Anticommutation bounds for the Kitaev–Ising model on a trivalent cage of 1 triangle, 4 quadrilaterals, 2 pentagons, 2 hexagons and 1 heptagon

With Pauli matrices X, Y, Z on 16 sites, H is the sum of
−ZᵢZⱼ − 3XᵢXⱼ on i–j = 1–2, 3–14, 4–7, 5–6, 8–13, 9–11, 10–16, 12–15
−ZᵢZⱼ − 3YᵢYⱼ on i–j = 1–6, 2–3, 4–5, 7–8, 9–10, 11–12, 13–14, 15–16
−4ZᵢZⱼ on i–j = 1–16, 2–5, 3–4, 6–7, 8–9, 10–11, 12–13, 14–15
Bound its lowest eigenvalue E₀.

Bounds, including those on the stars' eigenvalues, are rounded outwards (lower ones down, upper ones up). Percentages come from the printed bounds.

The 40 terms alone give E₀ ≥ −16×1 − 16×3 − 8×4 = −96. If strings P anticommute in pairs, (Σ cP)² = Σ c². Split H into such groups, and add up their minima:
  −3X₁X₂ − 3Y₂Y₃ − 4Z₂Z₅ ≥ −√34
  −3X₃X₁₄ − 3Y₁₃Y₁₄ − 4Z₁₄Z₁₅ ≥ −√34
  −3X₄X₇ − 3Y₄Y₅ − 4Z₃Z₄ ≥ −√34
  −3X₅X₆ − 3Y₁Y₆ − 4Z₆Z₇ ≥ −√34
  −3X₈X₁₃ − 3Y₇Y₈ − 4Z₈Z₉ ≥ −√34
  −3X₉X₁₁ − 3Y₉Y₁₀ − 4Z₁₀Z₁₁ ≥ −√34
  −3X₁₀X₁₆ − 3Y₁₅Y₁₆ − 4Z₁Z₁₆ ≥ −√34
  −3X₁₂X₁₅ − 3Y₁₁Y₁₂ − 4Z₁₂Z₁₃ ≥ −√34
  the 16 terms left, one by one, ≥ −16
So E₀ ≥ −16×1 − 8×√34 ≥ −62.648.

Or split H into stars, each with half of each of one site's bonds. Their lowest eigenvalues are at least −3.779 for {1…16}, so E₀ ≥ −60.464.

From above, take a stabilizer state with Z₁Z₂ = Z₃Z₁₄ = Z₄Z₇ = Z₅Z₆ = Z₈Z₁₃ = Z₉Z₁₁ = Z₁₀Z₁₆ = Z₁₂Z₁₅ = Z₁Z₆ = Z₂Z₃ = Z₄Z₅ = Z₇Z₈ = Z₉Z₁₀ = Z₁₁Z₁₂ = Z₁Z₁₆ = +1. Then Z₁₃Z₁₄ = Z₁Z₂·Z₃Z₁₄·Z₄Z₇·Z₅Z₆·Z₈Z₁₃·Z₁Z₆·Z₂Z₃·Z₄Z₅·Z₇Z₈ = +1, Z₁₅Z₁₆ = Z₉Z₁₁·Z₁₀Z₁₆·Z₁₂Z₁₅·Z₉Z₁₀·Z₁₁Z₁₂ = +1, Z₂Z₅ = Z₁Z₂·Z₅Z₆·Z₁Z₆ = +1, Z₃Z₄ = Z₁Z₂·Z₅Z₆·Z₁Z₆·Z₂Z₃·Z₄Z₅ = +1, Z₆Z₇ = Z₄Z₇·Z₅Z₆·Z₄Z₅ = +1, Z₈Z₉ = Z₄Z₇·Z₅Z₆·Z₁₀Z₁₆·Z₁Z₆·Z₄Z₅·Z₇Z₈·Z₉Z₁₀·Z₁Z₁₆ = +1, Z₁₀Z₁₁ = Z₉Z₁₁·Z₉Z₁₀ = +1, Z₁₂Z₁₃ = Z₄Z₇·Z₅Z₆·Z₈Z₁₃·Z₉Z₁₁·Z₁₀Z₁₆·Z₁Z₆·Z₄Z₅·Z₇Z₈·Z₉Z₁₀·Z₁₁Z₁₂·Z₁Z₁₆ = +1 and Z₁₄Z₁₅ = Z₁Z₂·Z₃Z₁₄·Z₉Z₁₁·Z₁₀Z₁₆·Z₁₂Z₁₅·Z₂Z₃·Z₉Z₁₀·Z₁₁Z₁₂·Z₁Z₁₆ = +1. The other 16 terms average 0, as each anticommutes with one of these (X₁X₂ with Z₁Z₆, X₃X₁₄ with Z₂Z₃, X₄X₇ with Z₄Z₅, X₅X₆ with Z₁Z₆, X₈X₁₃ with Z₇Z₈, X₉X₁₁ with Z₉Z₁₀, X₁₀X₁₆ with Z₉Z₁₀, X₁₂X₁₅ with Z₁₁Z₁₂, …). So E₀ ≤ −8×4 − 16×1 = −48.

A Lanczos vector on 65,536 states certifies E₀ ≤ −55.24384. Relative to that upper bound, the groups are 13% off, the stars 9.4% and the stabilizer state 13%. A moment bound minimizes ⟨H⟩ requiring only ⟨O†O⟩ ≥ 0, for O in the span of 1 and:
  the 48 single Paulis (240 moments after symmetry): no gain over −96
  the 40 terms, knowing only which anticommute (Lovász): E₀ ≥ −60.593, 9.7% off
  the terms, with their true products (725 moments, 0.2 s): E₀ ≥ −60.417, 9.4% off
  + all strings on a site or bond (3280 moments, 9 s): E₀ ≥ −57.082, 3.3% off

Uncertified means of each type of term:
term | Lovász | last relaxation | a ground state
ZZ on 1–2, 3–14, 4–7, … | 0.885 | 0.848 | 0.892
XX | 0.466 | 0.364 | 0.299
ZZ on 1–6, 2–3, 4–5, … | 0.885 | 0.862 | 0.901
YY | 0.466 | 0.368 | 0.304
ZZ on 1–16, 2–5, 3–4, … | 0.753 | 0.808 | 0.826